Anticommuting sets for the Ising model in a tilted field on an open chain of three sites

Each site has a spin ½ with Pauli matrices X, Y, Z, and a string is a product of these. Enclose the lowest eigenvalue E₀ of
  (a) H = −2Z₁Z₂ − 2Z₂Z₃ − X₁ − X₂ − X₃ − Z₁ − Z₂ − Z₃
  (b) H = −Z₁Z₂ − Z₂Z₃ − X₁ − 2X₂ − X₃ − 2Z₁ − Z₂ − 2Z₃
  (c) H = −2Z₁Z₂ − 3Z₂Z₃ − 4X₁ − X₂ − 4X₃ − Z₁ − Z₂ − Z₃

Bounds are rounded outwards (lower ones down, upper ones up). Percentages come from the rounded numbers as printed.

(a) Giving each term its own lowest eigenvalue, E₀ ≥ −10. These terms anticommute:
  Z₁Z₂ with X₁, X₂
  Z₂Z₃ with X₂, X₃
  X₁ with Z₁
  X₂ with Z₂
  X₃ with Z₃
A sum Σ aP of mutually anticommuting strings squares to Σ a², so it is at least −√(Σ a²). Splitting the terms into such groups,
  −X₁ − Z₁ ≥ −√(1 + 1) = −√2
  −X₂ − 2Z₁Z₂ ≥ −√(1 + 4) = −√5
  −X₃ − 2Z₂Z₃ ≥ −√(1 + 4) = −√5
  −Z₂ − Z₃ ≥ −2 (term by term)
and E₀ ≥ −2 − √2 − 2√5 ≥ −7.8864.

Putting a = ⟨P⟩ gives Σ⟨P⟩² ≤ 1 on any such set. These inequalities can be added with weights, even where the sets overlap. The weighted sets
  3 × {X₁, Z₁}
  3 × {X₂, Z₂}
  4 × {Z₁Z₂, X₁}
  2 × {Z₁Z₂, X₂}
  3 × {X₃, Z₃}
  2 × {Z₂Z₃, X₂}
  4 × {Z₂Z₃, X₃}
add up to 6⟨Z₁Z₂⟩² + 6⟨Z₂Z₃⟩² + 7⟨X₁⟩² + 7⟨X₂⟩² + 7⟨X₃⟩² + 3⟨Z₁⟩² + 3⟨Z₂⟩² + 3⟨Z₃⟩² ≤ 21. By Cauchy–Schwarz, with each squared coupling divided by its coefficient in that sum,
  ⟨H⟩² ≤ 21·(4/6 + 4/6 + 1/7 + 1/7 + 1/7 + 1/3 + 1/3 + 1/3) = 58,
so E₀ ≥ −√58 ≥ −7.6158.

For an upper bound, take these blocks side by side (unnormalized, with Z = 1 on ↑):
  6|↑⟩ + |↓⟩ on site 1, with ⟨X₁⟩ = 12/37, ⟨Z₁⟩ = 35/37
  7|↑⟩ + |↓⟩ on site 2, with ⟨X₂⟩ = 7/25, ⟨Z₂⟩ = 24/25
  6|↑⟩ + |↓⟩ on site 3, with ⟨X₃⟩ = 12/37, ⟨Z₃⟩ = 35/37
A term's mean is the product of its parts' means in the blocks. This gives ⟨H⟩ = −2·(35/37)·(24/25) − 2·(24/25)·(35/37) − 12/37 − 7/25 − 12/37 − 35/37 − 24/25 − 35/37 = −6857/925 ≤ −7.4129.

Hence −7.6158 ≤ E₀ ≤ −7.4129, a gap of 2.7% of the trial energy's depth below the spectrum's mean (at 0). Numerically (uncertified) E₀ ≈ −7.4322, so the lower bound has 90% of the slack. In the numerical ground state the sets have Σ⟨P⟩² ≈ 1.00, 1.00, 0.96, 0.90, 1.00, 0.90, 0.96. Equality in the bound would need, among other things, ⟨X₂⟩ ≈ 0.39, ⟨X₁⟩ ≈ 0.39 and ⟨X₃⟩ ≈ 0.39, where that state has 0.21, 0.32 and 0.32.

(b) Term by term, E₀ ≥ −11. Grouping the terms,
  −X₁ − 2Z₁ ≥ −√(1 + 4) = −√5
  −2X₂ − Z₂ ≥ −√(4 + 1) = −√5
  −X₃ − 2Z₃ ≥ −√(1 + 4) = −√5
  −Z₁Z₂ − Z₂Z₃ ≥ −2 (term by term)
and E₀ ≥ −2 − 3√5 ≥ −8.7083.

The weighted sets
  2 × {X₁, Z₁}
  1 × {X₂, Z₂}
  1 × {Z₁Z₂, X₂}
  2 × {X₃, Z₃}
  1 × {Z₂Z₃, X₂}
add up to ⟨Z₁Z₂⟩² + ⟨Z₂Z₃⟩² + 2⟨X₁⟩² + 3⟨X₂⟩² + 2⟨X₃⟩² + 2⟨Z₁⟩² + ⟨Z₂⟩² + 2⟨Z₃⟩² ≤ 7. By Cauchy–Schwarz,
  ⟨H⟩² ≤ 7·(1 + 1 + 1/2 + 4/3 + 1/2 + 4/2 + 1 + 4/2) = 196/3,
so E₀ ≥ −14√3/3 ≥ −8.0830.

For an upper bound, take these blocks side by side:
  5|↑⟩ + |↓⟩ on site 1, with ⟨X₁⟩ = 5/13, ⟨Z₁⟩ = 12/13
  3|↑⟩ + |↓⟩ on site 2, with ⟨X₂⟩ = 3/5, ⟨Z₂⟩ = 4/5
  5|↑⟩ + |↓⟩ on site 3, with ⟨X₃⟩ = 5/13, ⟨Z₃⟩ = 12/13
This gives ⟨H⟩ = −(12/13)·(4/5) − (4/5)·(12/13) − 5/13 − 2·(3/5) − 5/13 − 2·(12/13) − 4/5 − 2·(12/13) = −516/65 ≤ −7.9384.

Hence −8.0830 ≤ E₀ ≤ −7.9384, a gap of 1.8% of the trial energy's depth below the spectrum's mean (at 0). Numerically E₀ ≈ −7.9564, so the lower bound has 88% of the slack. In the ground state the sets have Σ⟨P⟩² ≈ 1.00, 1.00, 0.93, 1.00, 0.93. Equality in the bound would need, among other things, ⟨X₁⟩ ≈ 0.43, ⟨X₃⟩ ≈ 0.43 and ⟨Z₁Z₂⟩ ≈ 0.87, where that state has 0.34, 0.34 and 0.78.

(c) Term by term, E₀ ≥ −17. Grouping the terms,
  −4X₁ − 2Z₁Z₂ ≥ −√(16 + 4) = −2√5
  −X₂ − Z₂ ≥ −√(1 + 1) = −√2
  −4X₃ − 3Z₂Z₃ ≥ −√(16 + 9) = −5
  −Z₁ − Z₃ ≥ −2 (term by term)
and E₀ ≥ −7 − √2 − 2√5 ≥ −12.8864.

The weighted sets
  2 × {X₁, Z₁}
  2 × {X₂, Z₂}
  5 × {Z₁Z₂, X₁}
  2 × {X₃, Z₃}
  6 × {Z₂Z₃, X₃}
add up to 5⟨Z₁Z₂⟩² + 6⟨Z₂Z₃⟩² + 7⟨X₁⟩² + 2⟨X₂⟩² + 8⟨X₃⟩² + 2⟨Z₁⟩² + 2⟨Z₂⟩² + 2⟨Z₃⟩² ≤ 17. By Cauchy–Schwarz,
  ⟨H⟩² ≤ 17·(4/5 + 9/6 + 16/7 + 1/2 + 16/8 + 1/2 + 1/2 + 1/2) = 10217/70,
so E₀ ≥ −12.0813.

For an upper bound, take these blocks side by side:
  2|↑⟩ + |↓⟩ on site 1, with ⟨X₁⟩ = 4/5, ⟨Z₁⟩ = 3/5
  7|↑↑⟩ + 3|↑↓⟩ + |↓↑⟩ + |↓↓⟩ on sites 2 and 3, with ⟨X₂⟩ = 1/3, ⟨Z₂⟩ = 14/15, ⟨X₃⟩ = 11/15, ⟨Z₃⟩ = ⟨Z₂Z₃⟩ = 2/3
This gives ⟨H⟩ = −2·(3/5)·(14/15) − 3·(2/3) − 4·(4/5) − 1/3 − 4·(11/15) − 3/5 − 14/15 − 2/3 = −884/75 ≤ −11.7866.

Hence −12.0813 ≤ E₀ ≤ −11.7866, a gap of 2.5% of the trial energy's depth below the spectrum's mean (at 0). Numerically E₀ ≈ −11.8184, so the lower bound has 89% of the slack. In the ground state the sets have Σ⟨P⟩² ≈ 0.99, 0.97, 0.98, 0.98, 0.98. Equality in the bound would need, among other things, ⟨X₂⟩ ≈ 0.70, ⟨Z₁⟩ ≈ 0.70 and ⟨Z₂Z₃⟩ ≈ 0.70, where that state has 0.31, 0.58 and 0.68.